At which order in the interaction does each density-matrix bound fail? The aminomethyl anion (H₂CNH₂⁻) with its H1–C–N–H3 dihedral at 90°, (4e, 4o)

The model geometry is C1, with these bond lengths in Å: C–N 1.49; C–H1 1.13; C–H2 1.12; N–H3 1.04; N–H4 1.02. Angles: H1–C–N 110°, H2–C–N 106°, H3–N–C 116°, H4–N–C 109°. Dihedrals: H1–C–N–H3 29°, H2–C–N–H3 −82°, H4–N–C–H1 −88°. From there the two halves turn rigidly about C–N, until the dihedral H1–C–N–H3 is 90°. H is the Coulomb Hamiltonian of 4 electrons in the 4 active orbitals of a singlet CASSCF/def2-SVP solution, with 7 inner orbitals kept full. The orbitals listed are the canonical Hartree–Fock orbitals of this H. This finite model is defined by its integrals in double precision, and its lower bounds say nothing about the continuum.

Orbitals (main atomic weights):
1: σ(C–N, N–H3); N 2p 49%, H3 1s 22%
2: σ(C–N, N–H3); N 2p 54%, C 2p 22%
3: σ*(N–H3); H3 1s 50%, N 2p 27%
4: σ*(C–N); C 2p 38%, N 2p 28%, non-valence 10%

The determinant Φ with occupations |2200⟩ lies at −94.4151 hartree. E is H's lowest singlet eigenvalue, in millihartree (mEh) from there, and −E will be called the correlation energy. Now let F be Φ's Fock operator and H(λ) = F + λ(H − F), with integrals again in double precision. E(λ) is its lowest singlet eigenvalue minus ⟨Φ|H(λ)|Φ⟩. How do the lower bounds on E(λ)/λ² depend on λ?

Energy bounds are rounded outwards (lower ones down, upper ones up). The gaps and percentages that follow come from the printed numbers, and are rounded up where marked ≤.

⟨H⟩ is linear in the one- and two-electron density matrices (the moments), so its minimum under conditions that every state obeys is a lower bound, here certified in interval arithmetic. The minimizing moments are called the optimum. With annihilators a, occupations n = a†a and their total N, ⟨B†B⟩ ≥ 0 for any linear combination B of monomials aa (D), a†a† (Q) or a†a (G). For aaa (T1) or a†aa (T2), the three-electron terms cancel in ⟨B†B + BB†⟩ ≥ 0. The moments are spin-invariant, and obey the sum rules ⟨X(N − 4)⟩ = ⟨XS_z⟩ = 0 for X = 1 or a†a.

The orbital energies are −479, −341, 901, 1060 mEh. As λ → 0, E/λ² tends to the MP2 energy. In it, moving electrons i,j → a,b gives −c(x² + y² − xy)/Δ, with the repulsion integrals x = (i,a|j,b) and y = (i,b|j,a), the rise Δ in orbital energies, and c = 1, 2 or 4 orderings of the indices. The largest terms are:
1,2 → 3,4: (1,3|2,4) = −69 and (1,4|2,3) = −4, so −4×(69² + 4² − 69×4)/2781 = −6.5
1,1 → 3,3: (1,3|1,3) = 132, so −132²/2760 = −6.3
2,2 → 4,4: (2,4|2,4) = 127, so −127²/2802 = −5.8
1,2 → 3,3: (1,3|2,3) = 71, so −2×71²/2622 = −3.8
1,2 → 4,4: (1,4|2,4) = −74, so −2×74²/2940 = −3.7
2,2 → 3,3: (2,3|2,3) = 77, so −77²/2484 = −2.4
1,1 → 4,4: (1,4|1,4) = 64, so −64²/3078 = −1.3
From unrounded integrals, all terms add up to −32.00 (uncertified).

Bounds on E/λ², from above by the numerically exact full-CI state Ψ, with each gap as a share of that correlation energy. Pauli caps each spin orbital at one electron, and – was not solved.
λ | weight of Φ | upper | D+Pauli | DQ | DG | DQG | DQG+T1 | DQG+T1+T2
1/32 | 0.99999 | −32.2636 | −12811 (39607%) | −82.1 (154%) | −33.378 (3.5%) | −32.726 (1.4%) | −32.2638 (≤ 0.00062%) | –
1/16 | 0.99995 | −32.5270 | −6436 (19687%) | −82.8 (155%) | −33.656 (3.5%) | −32.998 (1.4%) | −32.5274 (0.0012%) | –
1/8 | 0.9998 | −33.0677 | −3250 (9728%) | −84.3 (155%) | −34.229 (3.5%) | −33.558 (1.5%) | −33.0694 (0.0051%) | −33.0678 (≤ 0.00031%)
1/4 | 0.9992 | −34.2089 | −1658 (4747%) | −87.5 (156%) | −35.442 (3.6%) | −34.749 (1.6%) | −34.2158 (0.020%) | −34.2090 (≤ 0.00030%)
1/2 | 0.9962 | −36.7679 | −866 (2255%) | −94.7 (158%) | −38.187 (3.9%) | −37.459 (1.9%) | −36.7988 (0.084%) | −36.7680 (≤ 0.00028%)
1 | 0.979 | −43.4357 | −478 (1000%) | −113.2 (161%) | −45.48 (4.7%) | −44.636 (2.8%) | −43.5915 (0.36%) | −43.4566 (0.048%)
2 | 0.755 | −72.672 | −329 (353%) | −251.4 (246%) | −76.43 (5.2%) | −75.46 (3.8%) | −73.324 (0.90%) | −73.057 (0.53%)
−1/2 | 0.9977 | −28.3824 | −639 (2151%) | −71.2 (151%) | −29.319 (3.3%) | −28.761 (1.3%) | −28.4007 (0.064%) | −28.3825 (≤ 0.00036%)
−1 | 0.993 | −25.5149 | −356 (1295%) | −63.3 (148%) | −26.366 (3.3%) | −25.894 (1.5%) | −25.5712 (0.22%) | −25.5155 (0.0024%)
seconds at λ = 1 | – | – | 0.01 | 0.01 | 0.01 | 0.02 | 0.02 | 0.07

If a gap in E goes as λᵖ, then doubling λ multiplies the gap in E/λ² by 2ᵖ⁻².
conditions | λ | p
D+Pauli | 1/32 to 1/16 | 2 + log₂(6403.473/12778.7364) = 1.0
DQ | 1/32 to 1/16 | 2 + log₂(50.273/49.8364) = 2.0
DG | 1/32 to 1/16 | 2 + log₂(1.129/1.1144) = 2.0
DQG | 1/32 to 1/16 | 2 + log₂(0.471/0.4624) = 2.0
DQG+T1 | 1/8 to 1/4 | 2 + log₂(0.0069/0.0017) = 4.0
To judge by these couplings: D+Pauli fails already at first order; DQ, DG and DQG get the second-order (MP2) term wrong; DQG+T1 has an error that falls much faster than λ²; DQG+T1+T2 is too tight to measure.

An eigenvalue is the least value of a condition's mean square over B with coefficients of norm 1. These are uncertified, like the moments below (– if above −10⁻⁵).
λ | 1/8 | 1/4 | 1/2 | 1 | 2 | −1/2 | −1
G at the DQ optimum | −0.0019 | −0.0081 | −0.037 | −0.18 | −1.0 | −0.021 | −0.061
T1 at the DQG optimum | −0.00003 | −0.00010 | −0.00038 | −0.0019 | −0.016 | −0.00024 | −0.00065
T2 at the DQG optimum | −0.00005 | −0.00017 | −0.00066 | −0.0033 | −0.027 | −0.00039 | −0.0011

At λ = 1/4, the DQ optimum violates G, for example on orbitals 1, 2 [σ(C–N, N–H3)]. Take B₁ = a†₂↑a₁↓ and B₂ = a†₁↑a₂↓.
rounded mean of | Ψ | DQ
B₁†B₁ = n₁↓(1−n₂↑) = n₁↓ − n₁↓n₂↑ | 0.0003 | 0.0000
B₂†B₂ = (1−n₁↑)n₂↓ = n₂↓ − n₁↑n₂↓ | 0.0003 | 0.0000
B₁†B₂ = a†₁↓a₂↑a†₁↑a₂↓ = −a†₁↑a†₁↓a₂↓a₂↑ | −0.0002 | −0.0006
In the last column B₁ has a mean square of about zero, which by Cauchy–Schwarz leaves no room for such a cross term. For B = B₁ + B₂, ⟨B†B⟩ = 0.0000 + 0.0000 − 2×0.0006 = −0.0012, against 0.0002 in Ψ.

At λ = 1/4, the DQG optimum violates T1, for example on orbitals 1, 2 [σ(C–N, N–H3)], 3 [σ*(N–H3)] and 4 [σ*(C–N)]. Take B₁ = a₄↑a₁↓a₁↑ and B₂ = a₃↓a₂↑a₁↑ (braces are anticommutators).
rounded mean of | Ψ | DQG
{B₁†, B₁} = n₁↑n₁↓n₄↑ + (1−n₁↑)(1−n₁↓)(1−n₄↑) = 1 − n₁↑ − n₁↓ − n₄↑ + n₁↑n₁↓ + n₁↑n₄↑ + n₁↓n₄↑ | 0.00034 | 0.00032
{B₂†, B₂} = n₁↑n₂↑n₃↓ + (1−n₁↑)(1−n₂↑)(1−n₃↓) | 0.00007 | 0.00003
{B₁†, B₂} = [n₁↑ + (1−n₁↑)]a†₁↓a†₄↑a₃↓a₂↑ = a†₁↓a†₄↑a₃↓a₂↑ | 0.00015 | 0.00017
In the last column the cross term's size exceeds the Cauchy–Schwarz limit √(0.00032×0.00003) = 0.00010. For B = B₁ − 2B₂, ⟨B†B + BB†⟩ = 0.00032 + 4×0.00003 − 4×0.00017 = −0.00024, against 0.00002 in Ψ.

At λ = 2, the DQ optimum violates G, for example on orbitals 1, 2 [σ(C–N, N–H3)], 3 [σ*(N–H3)] and 4 [σ*(C–N)]. Take B₁ = a†₁↑a₂↑ and B₂ = a†₃↓a₄↓.
rounded mean of | Ψ | DQ
B₁†B₁ = (1−n₁↑)n₂↑ = n₂↑ − n₁↑n₂↑ | 0.117 | 0.011
B₂†B₂ = (1−n₃↓)n₄↓ = n₄↓ − n₃↓n₄↓ | 0.096 | 0.011
B₁†B₂ = a†₂↑a₁↑a†₃↓a₄↓ = a†₂↑a†₃↓a₄↓a₁↑ | 0.053 | 0.569
In the last column the cross term's size exceeds the Cauchy–Schwarz limit √(0.011×0.011) = 0.011. For B = B₁ − B₂, ⟨B†B⟩ = 0.011 + 0.011 − 2×0.569 = −1.116, against 0.107 in Ψ.

At λ = 2, the DQG optimum violates T1, for example on orbitals 2 [σ(C–N, N–H3)], 3 [σ*(N–H3)] and 4 [σ*(C–N)]. Take B₁ = a₄↓a₄↑a₂↑ and B₂ = a₄↓a₃↑a₂↑.
rounded mean of | Ψ | DQG
{B₁†, B₁} = n₂↑n₄↑n₄↓ + (1−n₂↑)(1−n₄↑)(1−n₄↓) = 1 − n₂↑ − n₄↑ − n₄↓ + n₂↑n₄↑ + n₂↑n₄↓ + n₄↑n₄↓ | 0.058 | 0.057
{B₂†, B₂} = n₂↑n₃↑n₄↓ + (1−n₂↑)(1−n₃↑)(1−n₄↓) | 0.018 | 0.012
{B₁†, B₂} = [n₂↑n₄↓ − (1−n₂↑)(1−n₄↓)]a†₄↑a₃↑ = −(1 − n₂↑ − n₄↓)a†₄↑a₃↑ | 0.031 | 0.037
In the last column the cross term's size exceeds the Cauchy–Schwarz limit √(0.057×0.012) = 0.026. For B = B₁ − 2B₂, ⟨B†B + BB†⟩ = 0.057 + 4×0.012 − 4×0.037 = −0.043, against 0.006 in Ψ.

At λ = −1, the DG optimum violates Q, for example on orbitals 1, 2 [σ(C–N, N–H3)], 3 [σ*(N–H3)] and 4 [σ*(C–N)]. Take B₁ = a†₄↑a†₄↓, B₂ = a†₃↑a†₃↓, B₃ = a†₁↑a†₁↓ and B₄ = a†₂↑a†₂↓.
rounded mean of | Ψ | DG
B₁†B₁ = (1−n₄↑)(1−n₄↓) = 1 − n₄↑ − n₄↓ + n₄↑n₄↓ | 0.9954 | 0.9955
B₂†B₂ = (1−n₃↑)(1−n₃↓) = 1 − n₃↑ − n₃↓ + n₃↑n₃↓ | 0.9949 | 0.9951
B₃†B₃ = (1−n₁↑)(1−n₁↓) = 1 − n₁↑ − n₁↓ + n₁↑n₁↓ | 0.0019 | 0.0022
B₄†B₄ = (1−n₂↑)(1−n₂↓) = 1 − n₂↑ − n₂↓ + n₂↑n₂↓ | 0.0021 | 0.0020
B₁†B₂ = a₄↓a₄↑a†₃↑a†₃↓ = a†₃↑a†₃↓a₄↓a₄↑ | 0.0007 | 0.0015
B₁†B₃ = a₄↓a₄↑a†₁↑a†₁↓ = a†₁↑a†₁↓a₄↓a₄↑ | 0.0164 | 0.0232
B₁†B₄ = a₄↓a₄↑a†₂↑a†₂↓ = a†₂↑a†₂↓a₄↓a₄↑ | 0.0358 | 0.0408
B₂†B₃ = a₃↓a₃↑a†₁↑a†₁↓ = a†₁↑a†₁↓a₃↓a₃↑ | 0.0369 | 0.0421
B₂†B₄ = a₃↓a₃↑a†₂↑a†₂↓ = a†₂↑a†₂↓a₃↓a₃↑ | 0.0235 | 0.0266
B₃†B₄ = a₁↓a₁↑a†₂↑a†₂↓ = a†₂↑a†₂↓a₁↓a₁↑ | 0.0012 | −0.0001
For B = B₁ + B₂ − 11B₃ − 11B₄, the last column gives ⟨B†B⟩ = 0.9955 + 0.9951 + 121×0.0022 + 121×0.0020 + 2×0.0015 − 22×0.0232 − 22×0.0408 − 22×0.0421 − 22×0.0266 − 242×0.0001 = −0.4418, against 0.2889 in Ψ.

The DQ gap is 34 times the DG gap with repulsion (λ = 1), and 44 times it with attraction (λ = −1).